A donor in a prolate valley and a parabolic well

The masses along x, y and z are 1, 1 and 2. In effective atomic units H = ½p_x² + ½p_y² + 0.25p_z² + 0.0625z² − 1/r. Enclose E, the lowest level with L_z = m = 2 and even parity under z → −z, in the 3D continuum.

Bounds are rounded outwards (lower ones down, upper ones up). Gaps and percentages come from the printed numbers.

Without the attraction the spectrum starts at E₀ = 0.125, the zero-point energy of the well.

Lowering every inverse mass to 0.5 and dropping the harmonic term leaves a Coulomb level with n = 3, so E ≥ −1/(2·0.5·3²) ≥ −0.11112. The kinetic energy contains 0.25(p_x² + p_y² + p_z²) and 0.25(p_x² + p_y²). Each can take part of the charge, as a Coulomb problem in 3 and 2 dimensions with n ≥ 3 and 5/2. Shares in the ratio 4.5 : 3.125 give E ≥ −1/15.25 ≥ −0.06558. From above, the trial function r² e^(−λr) with nℓ = 3d has ⟨H⟩ = (13/28)λ² − (1/3)λ + 0.125/λ², and λ = 0.83 gives E ≤ 0.22463.

To prove E ≥ ε, show that H − ε has no negative eigenvalue. For a share t of the kinetic energy, write H − ε = [t(p² + λ²)/2 − 1/r] + W. The bracket is diagonal in the Sturmians, which are Coulomb functions with the common exponent λ and ⟨1/r⟩ = 1. Its entries are tλn − 1, with n = radial nodes + ℓ + 1, so only the first few are negative. W is a sum of squares ‖Xψ‖². Projecting each Xψ on a few Sturmians can only lower it, and leaves a finite matrix (Bazley–Fox).

Take t = 0.5, λ = 0.46 and ε = −0.05291, so that W = 0.25(p_x² + p_y²) + 0.0625z² + 0.00001. Drop the last term, which is positive. Let c₁ to c₈ be ψ's coefficients on (nℓ) = 3d, 4d, 5d, 5g, 6d, 6g, 7d, 7g. The bracket is nonnegative on all others, and on these it gives
  −0.31c₁² − 0.08c₂² + 0.15c₃² + 0.15c₄² + 0.38c₅² + 0.38c₆² + 0.61c₇² + 0.61c₈².
Projected on n ≤ 5, the term in p_x² + p_y² adds
  0.2913(c₁ + (17√6/114)c₂ − 0.1149c₃ + (25√7/266)c₄ − (2√14/133)c₅ + 0.07863c₆)²
  + 0.3087(c₂ + (9√14/119)c₃ − (√42/714)c₄ − (4√21/119)c₅ + 0.2153c₆)²
  + 0.2087(c₃ − (√3/54)c₄ + (√6/4)c₅ − (√30/54)c₆)²
  + 0.1278(c₄ + (√10/10)c₆)²
  + 0.1150(c₅)²
  + 0.1150(c₆)².
The term in z² adds
  3.853(c₁ − (√6/2)c₂ + (√21/7)c₃ + (5√7/7)c₄ − (√14/28)c₅ − (√70/14)c₆)²
  + 5.779(c₂ − (3√14/7)c₃ − (10√42/63)c₄ + (3√21/14)c₅ + 2.114c₆ − (√21/21)c₇ − (√2310/63)c₈)².
The sum has the diagonal 3.83, 11.8, 16.9, 20.2, 6.22, 27.7, 0.885, 3.97. Eliminating c₈ down to c₁ gives the pivots 3.97, 0.652, 5.61, 0.733, 8.10, 0.595, 0.366, 0.016. With no negative pivots, E ≥ −0.05291.

Now every square is projected on n ≤ N + 1 and ℓ ≤ max ℓ + 1. The upper bound is Rayleigh–Ritz's on n ≤ N, with its own λ, and both are checked in interval arithmetic.
N | max ℓ | functions | λ | t | lower | upper | gap/binding | seconds, given λ
3 | 2 | 1 | 0.95 | 0.18 | −0.002 | 0.23 | 3.0 | 0.06
4 | 3 | 2 | 1.1 | 0.13 | 0.007 | 0.22 | 2.8 | 0.08
5 | 4 | 4 | 0.95 | 0.14 | 0.023 | 0.116 | 1.2 | 0.09
7 | 6 | 9 | 0.95 | 0.12 | 0.036 | 0.082 | 0.60 | 0.06
9 | 8 | 16 | 0.95 | 0.11 | 0.0425 | 0.065 | 0.29 | 0.07
12 | 11 | 30 | 1.2 | 0.081 | 0.0458 | 0.0569 | 0.14 | 0.08
16 | 15 | 56 | 1.5 | 0.056 | 0.04749 | 0.0508 | 0.043 | 0.08
22 | 19 | 108 | 1.5 | 0.056 | 0.04792 | 0.04888 | 0.012 | 0.09
30 | 23 | 198 | 2 | 0.034 | 0.048012 | 0.04830 | 0.0037 | 0.2
42 | 29 | 378 | 2.5 | 0.022 | 0.0480317 | 0.048078 | 6.0e-4 | 0.4
57 | 37 | 684 | 3 | 0.016 | 0.0480341 | 0.0480384 | 5.6e-5 | 2
The binding energy obeys 0.0769616 ≤ E₀ − E ≤ 0.0769659, and relative gaps use its lower end. The earlier lower bounds fall short of the best upper one by 207% (heaviest mass), 148% (split charge) and 131% (the worked projection).

At N = 30 and ε = 0.048012, W = 0.483(p_x² + p_y²) + 0.233|p_z − ½iz|² + 0.00425z² + 0.000488. Without the term in p_x² + p_y², the bound is −0.90; without |p_z − ½iz|², the bound is 0.04761; without z², the bound is 0.0437.

Keeping only the lowest angular momenta, at N = 30 and the same λ, with t searched afresh:
max ℓ | its weight in ψ at N = 57 (uncertified) | lower | upper
2 | 0.5999 | −0.038 | 0.21
4 | 0.2210 | −0.002 | 0.113
6 | 0.0977 | 0.021 | 0.080
8 | 0.0441 | 0.0383 | 0.065
10 | 0.0200 | 0.0469 | 0.0569

The best Ritz function's moments (uncertified), with the first trial's in brackets, are ⟨1/r⟩ ≈ 0.149 (0.277), ⟨x² + y²⟩ ≈ 71.3 (17.4), ⟨z²⟩ ≈ 0.982 (2.90), ⟨p_x² + p_y²⟩ ≈ 0.145 (0.590) and ⟨p_z²⟩ ≈ 0.255 (0.0984).

Other levels, bounded the same way:
sector | level | lower | upper | level − E ≥ | ≤
m = 0, even in z | 1 | −0.595640 | −0.595630 | −0.643679 | −0.643664
m = 1, even in z | 1 | −0.059886 | −0.059878 | −0.107925 | −0.107912

Varying the coefficient of z²:
coefficient of z² | E₀ | binding at least | at most
0.01 | 0.05 | 0.074208 | 0.074209
0.04 | 0.1 | 0.076395 | 0.076410
0.0625 | 0.125 | 0.076961 | 0.076966
0.16 | 0.2 | 0.07752 | 0.07794